Two proposed lower bounds for Kr¹⁹⁺

In atomic units and in the continuum, 17 electrons around a fixed charge 36 have H = Σ (pᵢ²/2 − 36/rᵢ) + Σ 1/rᵢⱼ, with 136 pairs. E is the lowest energy.
Test these claims.
(a) The repulsion is at least the Hartree energy, and so at least its tangent at a cloud with potential 17(1/r − 9/(e^(9r) − 1)), whose self-energy is below 17²·9/7. The screened levels sum to at least −2259.3, so E ≥ −2259.3 − 17²·9/7.
(b) Bazley's projection gives a pair a repulsion of at least 576/35, from ⟨r₁₂⟩ = 35/576. With 136 pairs added to the bare shells, E ≥ −648·(2 + 8/4 + 7/9) + 136·576/35.

Final and intermediate bounds are rounded outwards (lower ones down, upper ones up) unless marked otherwise, with their coefficients rounded in the safe direction. The gap comes from the printed bounds.

1. A trial state. For this bound, take the filling 1s² 2p⁶ 2s² 3d⁷, which needn't be the atom's own. Average over determinants and drop exchange. By Newton's theorem each pair repels by at most ⟨1/r⟩ of its later member, so each subshell sees a point charge Z* and can be hydrogenic. Within a nodeless one there is a further factor 1 − C(4n, 2n)/16ⁿ, at most 5/8 for 1s, 0.73 for 2p and 0.78 for 3d. Some combination of hydrogenic 1s and 2s is orthogonal to the 1s already chosen, and serves as 2s with energy at most −Z*²/8.
1s²: Z* = 36 − 5/16 = 35.6875, energy −2·35.6875²/2 ≤ −1273
2p⁶: Z* = 36 − 2 − 2.5·0.73 = 32.175, energy −6·32.175²/8 ≤ −776
2s²: Z* = 36 − 8 − 0.5 = 27.5, energy −2·27.5²/8 ≤ −189
3d⁷: Z* = 36 − 10 − 3·0.78 = 23.66, energy −7·23.66²/18 ≤ −217
The sum gives E ≤ −2455.

2. A bound that holds. The bare shells give −648·(2 + 8/4 + 7/9) = −3096. Let v = δ/(e^(δr) − 1). Lowering the centrifugal 1/r² to v² + δv makes −36v solvable (Eckart), with levels −(36/n − nδ/2)²/2 for all ℓ < n. Once n²δ ≥ 72 a level counts as 0, which is higher. Their filled sum is at least
S = −(36 − δ/2)² − 4(18 − δ)² − (7/2)(12 − 3δ/2)² = −3096 + 306δ − 97δ²/8.
A cloud with potential Q(1/r − v) turns p²/2 − 36/r into Q/36 of the screened operator plus 1 − Q/36 of the bare one, and each is filled separately. The kernel (1 − e^(−μr))/r < 1/r is positive definite, and completing its square about a potential u(r)/r with u(0) = 0 gives Σ 1/rᵢⱼ ≥ Σ u(rᵢ)/rᵢ − ½∫(u′² + u″²/μ²)dr − 17μ/2. For u = Q(1 − rv) the integral term is Q²(δ + δ³/(5μ²))(15 − π²)/36, and (15 − π²)/36 < 1/7. The rows show the best Q from a scan of integers, and one other.
Q = 17, μ = 1.2δ: E ≥ (17/36)S − (19/36)·3096 − (289/7 + 289/(35·1.2²) + 17·1.2/2)δ ≥ −3096 + 87.28δ − 5.726δ², at least −2764 for δ = 7.6.
Q = 19, μ = 1.3δ: E ≥ (19/36)S − (17/36)·3096 − (361/7 + 361/(35·1.3²) + 17·1.3/2)δ ≥ −3096 + 92.77δ − 6.400δ², at least −2760 for δ = 7.2.

3. The claims.
(a) comes to about −2631, which the bounds here don't decide. The argument fails. The Hartree energy counts 17²/2 pairs where there are 136, and knows nothing of exchange or correlation. Step 2 pays for that through μ.
(b) comes to −858 (rounded down), and is false: the trial state lies at least 1597 below it. The projection only counts pairs with both electrons in 1s, and at most one of the 136 is there.

Result: −2760 ≤ E ≤ −2455. The gap is 12.4% of the trial state's total binding, 2455.